A particle in a wavy disc with the harmonics 1 and 3

A hard wall follows (ρ cos t, ρ sin t), with ρ = 1 + 0.3 cos t + 0.1 cos 3t. Bound the lowest eigenvalue λ of the continuum −∇² inside.

Bounds, including those on the sums u and v, are rounded outwards (lower ones down, upper ones up). Percentages come from the printed bounds.

The area is 1.05π, so Faber–Krahn gives λ ≥ 5.507. In polar coordinates, these two sums solve −∇²ψ = k²ψ exactly, for k = 2.36 and 2.41:

u = J₀(2.36r) + 0.76 J₁(2.36r) cos θ − 0.03 J₂(2.36r) cos 2θ + 0.87 J₃(2.36r) cos 3θ − 0.93 J₄(2.36r) cos 4θ + 2.1 J₅(2.36r) cos 5θ − 7.6 J₆(2.36r) cos 6θ + 15 J₇(2.36r) cos 7θ
v = J₀(2.41r) + 0.86 J₁(2.41r) cos θ − 0.07 J₂(2.41r) cos 2θ + 0.9 J₃(2.41r) cos 3θ − 0.91 J₄(2.41r) cos 4θ + 2 J₅(2.41r) cos 5θ − 7.2 J₆(2.41r) cos 6θ + 13 J₇(2.41r) cos 7θ

Along the part of the wall that symmetry doesn't repeat, with each term rounded to three decimals and left out if that gives zero:

t | r | u on the wall | v on the wall
0° | 1.400 | −0.345 + 0.166 − 0.014 + 0.313 − 0.163 + 0.134 − 0.144 + 0.071 = 0.018 | −0.359 + 0.163 − 0.033 + 0.333 − 0.169 + 0.139 − 0.152 + 0.070 = −0.008
15° | 1.360 | −0.323 + 0.189 − 0.013 + 0.212 − 0.075 + 0.031 − 0.015 = 0.006 | −0.340 + 0.191 − 0.029 + 0.226 − 0.078 + 0.032 − 0.015 = −0.013
30° | 1.260 | −0.251 + 0.230 − 0.007 + 0.060 − 0.075 + 0.083 − 0.031 = 0.009 | −0.272 + 0.242 − 0.017 + 0.062 − 0.078 + 0.087 − 0.031 = −0.007
45° | 1.141 | −0.140 + 0.238 − 0.156 + 0.088 − 0.040 + 0.013 = 0.003 | −0.164 + 0.259 − 0.168 + 0.092 − 0.042 + 0.013 = −0.010
60° | 1.050 | −0.037 + 0.191 + 0.007 − 0.185 + 0.033 + 0.020 − 0.031 + 0.005 = 0.003 | −0.063 + 0.210 + 0.016 − 0.200 + 0.035 + 0.021 − 0.033 + 0.005 = −0.009
75° | 1.007 | 0.015 + 0.103 + 0.011 − 0.119 − 0.029 + 0.032 − 0.008 = 0.005 | −0.011 + 0.114 + 0.026 − 0.129 − 0.030 + 0.033 − 0.008 = −0.005
90° | 1.000 | 0.023 + 0.013 − 0.056 + 0.023 = 0.003 | −0.003 + 0.030 − 0.059 + 0.025 = −0.007
105° | 0.993 | 0.032 − 0.105 + 0.011 + 0.116 − 0.028 − 0.030 + 0.007 = 0.003 | 0.006 − 0.116 + 0.026 + 0.125 − 0.029 − 0.031 + 0.007 = −0.012
120° | 0.950 | 0.087 − 0.209 + 0.006 + 0.148 + 0.024 − 0.013 − 0.017 − 0.003 = 0.023 | 0.061 − 0.233 + 0.014 + 0.160 + 0.025 − 0.013 − 0.019 − 0.003 = −0.008
135° | 0.859 | 0.209 − 0.309 + 0.082 + 0.033 + 0.011 − 0.002 = 0.024 | 0.184 − 0.347 + 0.089 + 0.035 + 0.012 − 0.002 = −0.029
150° | 0.740 | 0.371 − 0.382 − 0.004 + 0.010 + 0.007 + 0.004 + 0.001 = 0.007 | 0.349 − 0.433 − 0.011 + 0.010 + 0.007 + 0.004 + 0.001 = −0.073
165° | 0.640 | 0.507 − 0.411 − 0.006 − 0.038 − 0.006 − 0.001 = 0.045 | 0.489 − 0.468 − 0.015 − 0.042 − 0.006 − 0.001 = −0.043
180° | 0.600 | 0.558 − 0.414 − 0.006 − 0.045 − 0.009 − 0.003 − 0.001 = 0.080 | 0.542 − 0.473 − 0.015 − 0.050 − 0.009 − 0.003 − 0.001 = −0.009

A fine grid with a bound on the second derivative proves u ≥ 0.0023 and v ≤ −0.0049 on the whole wall. As v(0) = 1, a nodal domain of v lies inside, so λ ≤ 2.41² = 5.8081. If u were negative somewhere inside, that nodal domain would have the level 2.36², and so by Faber–Krahn an area of at least 1.038π. For r ≤ 0.15, |Jₘ(x)| ≤ (x/2)ᵐ/m! gives u ≥ J₀(0.354) − 0.136 > 0. The remaining area 1.0275π is too small. So u is positive, and by Barta λ ≥ 2.36² = 5.5696. Linear programs for the coefficients, which must leave a margin for the gaps in the grid, give:

highest order | lower | upper | gap/upper | time
0 | 2.95 | none found | – | 0.2 s
1 | 4.52 | 6.98 | 35% | 0.3 s
2 | 4.63 | 6.77 | 32% | 0.4 s
4 | 5.54 | 5.82 | 4.8% | 0.6 s
7 | 5.60 | 5.76 | 2.8% | 0.8 s
11 | 5.643 | 5.712 | 1.2% | 1.2 s
17 | 5.653 | 5.702 | 0.86% | 1.8 s

The best lower bound, 5.653, beats Faber–Krahn by 2.7%.